Temple–Kato bounds from the top down for a quadratic-plus-quartic potential in three dimensions

(a) A particle in three dimensions has H = −∇² + V with V = r⁴/5 + r²/2 (ħ²/2m = 1). E₀ < E₁ < … are its levels with angular momentum ℓ = 1. Starting from a crude lower bound on E₂, enclose E₁ and then E₀.
(b) As in (a), with V = 2r⁴ + r²/2.

Bounds are rounded outwards (lower ones down, upper ones up), and energy variances are rounded up. Gaps and percentages come from the rounded numbers as printed.

(a) Writing ψ = rYf(r), with Y a spherical harmonic, makes f a radial function in 5 dimensions, with ∇²f = f″ + 4f′/r and weight r⁴.

The harmonic potential V₀ = 9r²/4 has levels eₙ = (3/2)(4n + 5). Since
  V − V₀ + 23/6 = r⁴/5 − 7r²/4 + 23/6 = (1/5)(r² − 35/8)² + 1/192 ≥ 0
min–max gives E₂ ≥ 39/2 − 23/6 = 47/3.

Write η for a state's mean energy and σ² for its variance. For χ = (r² − 7/4)φ with φ = e^(−3r²/4), (H − 11)χ = (r⁶/5 − 21r⁴/10 + 89r²/16 − 31/8)φ. Averaging over the normalized φ², ⟨rⁿ⁺²⟩/⟨rⁿ⟩ = (n + 5)/3, so ⟨r²⟩ = 5/3, ⟨r⁴⟩ = 35/9, ⟨r⁶⟩ = 35/3, ⟨r⁸⟩ = 385/9, ⟨r¹⁰⟩ = 5005/27 and ⟨r¹²⟩ = 25025/27. Then
  ‖χ‖² = ⟨r⁴ − 7r²/2 + 49/16⟩ = 35/9 − 35/6 + 49/16 = 161/144
  (χ, (H − 11)χ) = ⟨r⁸/5 − 49r⁶/20 + 739r⁴/80 − 871r²/64 + 217/32⟩ = 77/9 − 343/12 + 5173/144 − 4355/192 + 217/32 = −1/192
  ‖(H − 11)χ‖² = ⟨r¹²/25 − 21r¹⁰/25 + 1327r⁸/200 − 1993r⁶/80 + 60437r⁴/1280 − 2759r²/64 + 961/64⟩ = 1001/27 − 7007/45 + 102179/360 − 13951/48 + 423059/2304 − 13795/192 + 961/64 = 46093/34560
so η₁ = 11 + (−1/192)/(161/144) = 7081/644 and σ₁² = (46093/34560)/(161/144) − (3/644)² < 1.2. As (H − E₁)(H − 47/3) ≥ 0, E₁ ≥ 7081/644 − 1.2/(47/3 − 7081/644) > 10.738.

Now E₁ ≥ 32/3 serves in Temple's inequality for the lowest level. For f = φ = e^(−5r²/8), (H − 25/4)f = (r⁴/5 − 17r²/16)φ. Averaging over the normalized φ², ⟨rⁿ⁺²⟩/⟨rⁿ⟩ = 2(n + 5)/5, so ⟨r²⟩ = 2, ⟨r⁴⟩ = 28/5, ⟨r⁶⟩ = 504/25 and ⟨r⁸⟩ = 11088/125. Then
  (f, (H − 25/4)f) = ⟨r⁴/5 − 17r²/16⟩ = 28/25 − 17/8 = −201/200
  ‖(H − 25/4)f‖² = ⟨r⁸/25 − 17r⁶/40 + 289r⁴/256⟩ = 11088/3125 − 1071/125 + 2023/320 = 260407/200000
so η = 25/4 − 201/200 = 1049/200 and σ² = 260407/200000 − (201/200)² < 0.293. Thus E₀ ≥ 1049/200 − 0.293/(32/3 − 1049/200) > 5.190.

Since E₀ ≤ 1049/200, also (H − 1049/200)(H − E₁) ≥ 0, and χ gives Kato's E₁ ≤ 7081/644 + 1.2/(7081/644 − 1049/200) < 11.205.

So 5.190 ≤ E₀ ≤ 5.245, a gap of 1.1% of the height above the bottom of the well. Numerically (uncertified) E₀ ≈ 5.2225. On the same scale the lower bound misses it by 0.62%, and the upper by 0.43%. The interval 10.738 ≤ E₁ ≤ 11.205, around the numerical 10.9208, is 8.2% of the numerical spacing.

(b) The harmonic potential V₀ = 9r² has levels eₙ = 3(4n + 5). Since
  V − V₀ + 73/8 = 2r⁴ − 17r²/2 + 73/8 = 2(r² − 17/8)² + 3/32 ≥ 0
min–max gives E₂ ≥ 39 − 73/8 = 239/8.

For χ = (r² − 1)φ with φ = e^(−3r²/2), (H − 21)χ = (2r⁶ − 21r⁴/2 + 29r²/2 − 4)φ. Averaging over the normalized φ², ⟨rⁿ⁺²⟩/⟨rⁿ⟩ = (n + 5)/6, so ⟨r²⟩ = 5/6, ⟨r⁴⟩ = 35/36, ⟨r⁶⟩ = 35/24, ⟨r⁸⟩ = 385/144, ⟨r¹⁰⟩ = 5005/864 and ⟨r¹²⟩ = 25025/1728. Then
  ‖χ‖² = ⟨r⁴ − 2r² + 1⟩ = 35/36 − 5/3 + 1 = 11/36
  (χ, (H − 21)χ) = ⟨2r⁸ − 25r⁶/2 + 25r⁴ − 37r²/2 + 4⟩ = 385/72 − 875/48 + 875/36 − 185/12 + 4 = 1/144
  ‖(H − 21)χ‖² = ⟨4r¹² − 42r¹⁰ + 673r⁸/4 − 641r⁶/2 + 1177r⁴/4 − 116r² + 16⟩ = 25025/432 − 35035/144 + 259105/576 − 22435/48 + 41195/144 − 290/3 + 16 = 4283/1728
so η₁ = 21 + (1/144)/(11/36) = 925/44 and σ₁² = (4283/1728)/(11/36) − (1/44)² < 8.12. As (H − E₁)(H − 239/8) ≥ 0, E₁ ≥ 925/44 − 8.12/(239/8 − 925/44) > 20.105.

Now E₁ ≥ 20 serves in Temple's inequality for the lowest level. For f = φ = e^(−5r²/4), (H − 25/2)f = (2r⁴ − 23r²/4)φ. Averaging over the normalized φ², ⟨rⁿ⁺²⟩/⟨rⁿ⟩ = (n + 5)/5, so ⟨r²⟩ = 1, ⟨r⁴⟩ = 7/5, ⟨r⁶⟩ = 63/25 and ⟨r⁸⟩ = 693/125. Then
  (f, (H − 25/2)f) = ⟨2r⁴ − 23r²/4⟩ = 14/5 − 23/4 = −59/20
  ‖(H − 25/2)f‖² = ⟨4r⁸ − 23r⁶ + 529r⁴/16⟩ = 2772/125 − 1449/25 + 3703/80 = 21007/2000
so η = 25/2 − 59/20 = 191/20 and σ² = 21007/2000 − (59/20)² = 1801/1000. Thus E₀ ≥ 191/20 − (1801/1000)/(20 − 191/20) > 9.377.

Since E₀ ≤ 191/20, also (H − 191/20)(H − E₁) ≥ 0, and χ gives Kato's E₁ ≤ 925/44 + 8.12/(925/44 − 191/20) < 21.731.

So 9.377 ≤ E₀ ≤ 9.550, a gap of 1.8% of the height above the bottom of the well. Numerically (uncertified) E₀ ≈ 9.4772. On the same scale the lower bound misses it by 1.1%, and the upper by 0.77%. The interval 20.105 ≤ E₁ ≤ 21.731, around the numerical 20.9394, is 14% of the numerical spacing.